Forces and potentials from energy bounds for ¹A₁, ³B₁ and ¹B₁ in He₂H₃⁵⁺ (square pyramid, R = 1.5 bohr)

Two electrons move in the continuum around fixed nuclei: H(1) is the apex of a square pyramid with every edge R, and He(1), H(2), He(2) and H(3) go round its base, where R = 1.5. In atomic units Ĥ = h₁ + h₂ + 1/r₁₂, with h = −∇²/2 − 1/r_H(1) − 2/r_He(1) − 1/r_H(2) − 2/r_He(2) − 1/r_H(3). Energies omit the nuclear repulsion, 2·1/1.5 + 6·2/1.5 + 1/2.1213 + 4/2.1213 ≈ 11.690. The point group is C2v, with H(1) at (0, 0, 0.91), He(1) at (1.06, 0, −0.15) and H(2) at (0, 1.06, −0.15) and the others placed by symmetry. In each of the sectors ¹A₁ (totally symmetric), ³B₁ (transforming like x) and ¹B₁, the levels are E₀ ≤ E₁ ≤ …, with each multiplet counted once. What does an enclosure of E₀ prove about the exact state?

Bounds are rounded outwards (lower ones and ρ down, upper ones up), and the factor 2λ + 2c − s is rounded up. Relative widths come from the printed numbers.

Certified lower bounds on the levels of h include −5.420 (1a₁), −4.743 (1b₁), −3.624 (2a₁) and −3.197 (3a₁). Their sums bound the levels of Ĥ, as the repulsion is positive. Bazley's projection, 1/r₁₂ ≥ (Q r₁₂ Q)⁻¹ with Q spanned by the pairs of 40 orbitals, restores part of it:

sector | some low configurations without repulsion | Bazley's E₀ ≥ | Bazley's E₁ ≥
¹A₁ | (1a₁)² −10.840, (1b₁)² −9.486, 1a₁ 2a₁ −9.044 | −10.031 | −8.699
³B₁ | 1a₁ 1b₁ −10.163, 1b₁ 2a₁ −8.367, 1b₁ 3a₁ −7.940 | −9.603 | −7.781
¹B₁ | 1a₁ 1b₁ −10.163, 1b₁ 2a₁ −8.367, 1b₁ 3a₁ −7.940 | −9.132 | −7.695

A normalized ψ of K correlated Gaussians has λ = ⟨Ĥ⟩ and r = (Ĥ − λ)ψ. Even with half its kinetic energy, h is certified to stay above −7.9. So with T the electrons' kinetic energy and any s > 0, Ĥ + c ≥ (T + s)/2 for c = 15.8 + s/2. Given ρ ≤ E₁ and μ ≥ ⟨r|(Ĥ + c)⁻¹|r⟩, the weighted Temple inequality bounds λ − E₀ by ε = μ(ρ + c)/(ρ − λ). Where Bazley's bound on E₀ is closer, ε is the distance to that. The part χ of ψ orthogonal to the exact state lies above ρ and has ⟨χ|Ĥ − E₀|χ⟩ ≤ ε, so ‖χ‖² ≤ b = ε/(ρ − λ) and ⟨χ|T|χ⟩ ≤ τ = 2ε + (2λ + 2c − s)b. By hydrogen's inequality ⟨χ|1/r|χ⟩ ≤ ‖χ‖‖∇χ‖, its 1/r₁₂ is at most √(bτ), and its Σ1/r over both electrons twice that. For an operator A ≥ 0, √⟨A⟩ obeys the triangle inequality, so the exact mean lies between the two values (√⟨ψ|A|ψ⟩ ± √⟨χ|A|χ⟩)², once the larger is divided by 1 − b. Each step is rounded outwards, with μ covering the rounding of λ, and each ± has one more unit in its last digit for the rounding of the root before it.

¹A₁ has ρ = −8.699, s = 2 and c = 16.8. Some smaller bases give:

K | λ | μ | ε | b | τ | √(T in ψ) ± √τ | exact T
32 | −10.0040 | 0.00262 | 0.0163 | 0.0125 | 0.178 | 1.752 ± 0.423 | [1.7, 4.8]
64 | −10.00499 | 0.000385 | 0.00239 | 0.00184 | 0.0262 | 1.752 ± 0.163 | [2.5, 3.7]
128 | −10.005112 | 4.62×10⁻⁵ | 0.000287 | 0.000220 | 0.00313 | 1.7524 ± 0.0561 | [2.87, 3.28]

At K = 256 (120 s), λ = −10.0051260 and μ = 6.56×10⁻⁶. Rounding up, ε = 0.0000407, b = 0.0000407/1.3061260 = 3.12×10⁻⁵, τ = 2·0.0000407 + 11.59·3.12×10⁻⁵ = 0.000444 and √(bτ) = 0.000118.

A | mean in ψ | its root ± √(bound in χ) | exact mean | relative width
T | 3.07081 | 1.7524 ± 0.0212 | [2.99, 3.15] | 5.2%
1/r₁₂ | 0.74437 | 0.8628 ± 0.0110 | [0.725, 0.764] | 5.2%
Σ1/r_H(1) | 1.71040 | 1.3078 ± 0.0155 | [1.670, 1.752] | 4.8%
Σ1/r_He(1) | 2.23279 | 1.4943 ± 0.0155 | [2.186, 2.280] | 4.2%
Σ1/r_H(2) | 1.58937 | 1.2607 ± 0.0155 | [1.550, 1.629] | 5.0%

³B₁ has ρ = −7.781, s = 5 and c = 18.3. Some smaller bases give:

K | λ | μ | ε | b | τ | √(T in ψ) ± √τ | exact T
32 | −9.59416 | 0.000901 | 0.00523 | 0.00289 | 0.0464 | 2.056 ± 0.217 | [3.3, 5.2]
64 | −9.594492 | 0.000133 | 0.000772 | 0.000426 | 0.00684 | 2.0561 ± 0.0829 | [3.89, 4.58]
128 | −9.5945416 | 1.52×10⁻⁵ | 0.0000882 | 4.87×10⁻⁵ | 0.000782 | 2.0561 ± 0.0281 | [4.11, 4.35]

At K = 256 (120 s), λ = −9.5945468 and μ = 2.66×10⁻⁶. Rounding up, ε = 0.0000155, b = 0.0000155/1.8135468 = 8.55×10⁻⁶, τ = 2·0.0000155 + 12.42·8.55×10⁻⁶ = 0.000138 and √(bτ) = 3.44×10⁻⁵.

A | mean in ψ | its root ± √(bound in χ) | exact mean | relative width
T | 4.22770 | 2.0561 ± 0.0119 | [4.178, 4.277] | 2.3%
1/r₁₂ | 0.550487 | 0.74195 ± 0.00588 | [0.541, 0.560] | 3.5%
Σ1/r_H(1) | 1.526852 | 1.23566 ± 0.00831 | [1.506, 1.548] | 2.8%
Σ1/r_He(1) | 2.484033 | 1.57608 ± 0.00831 | [2.457, 2.511] | 2.2%
Σ1/r_H(2) | 1.454876 | 1.20618 ± 0.00831 | [1.434, 1.475] | 2.8%

¹B₁ has ρ = −7.695, s = 5 and c = 18.3. Some smaller bases give:

K | λ | μ | ε | b | τ | √(T in ψ) ± √τ | exact T
32 | −9.0692 | 0.00191 | 0.0148 | 0.0108 | 0.176 | 1.913 ± 0.421 | [2.2, 5.6]
64 | −9.06996 | 0.000278 | 0.00215 | 0.00157 | 0.0255 | 1.914 ± 0.161 | [3.0, 4.4]
128 | −9.070067 | 3.77×10⁻⁵ | 0.000291 | 0.000212 | 0.00344 | 1.9136 ± 0.0588 | [3.44, 3.90]

At K = 256 (110 s), λ = −9.0700803 and μ = 5.36×10⁻⁶. Rounding up, ε = 0.0000414, b = 0.0000414/1.3750803 = 3.02×10⁻⁵, τ = 2·0.0000414 + 13.46·3.02×10⁻⁵ = 0.000490 and √(bτ) = 0.000122.

A | mean in ψ | its root ± √(bound in χ) | exact mean | relative width
T | 3.66190 | 1.9136 ± 0.0223 | [3.57, 3.75] | 4.9%
1/r₁₂ | 0.97755 | 0.9887 ± 0.0112 | [0.955, 1.000] | 4.6%
Σ1/r_H(1) | 1.62346 | 1.2742 ± 0.0158 | [1.583, 1.665] | 5.1%
Σ1/r_He(1) | 2.26935 | 1.5064 ± 0.0158 | [2.221, 2.318] | 4.3%
Σ1/r_H(2) | 1.50433 | 1.2265 ± 0.0158 | [1.465, 1.544] | 5.3%

The total energy E is E₀ ∈ [λ − ε, λ] plus the centres' own [11.6903, 11.6904]. The virial theorem gives the force on a uniform stretch, −R dE/dR = E + ⟨T⟩:

state | E | E + ⟨T⟩ | dE/dR | the frame tends to
¹A₁ | [1.6851, 1.6853] | [4.6751, 4.8353] | [−3.23, −3.11] | expand
³B₁ | [2.0957, 2.0959] | [6.2737, 6.3729] | [−4.249, −4.182] | expand
¹B₁ | [2.6201, 2.6204] | [6.1901, 6.3704] | [−4.25, −4.12] | expand

The exact means are ordered (with overlapping ones in braces) as follows.
T: ¹A₁ < ¹B₁ < ³B₁
1/r₁₂: ³B₁ < ¹A₁ < ¹B₁
Σ1/r_H(1): ³B₁ < ¹B₁ < ¹A₁
Σ1/r_He(1): {¹A₁, ¹B₁} < ³B₁
Σ1/r_H(2): {³B₁, ¹B₁} < ¹A₁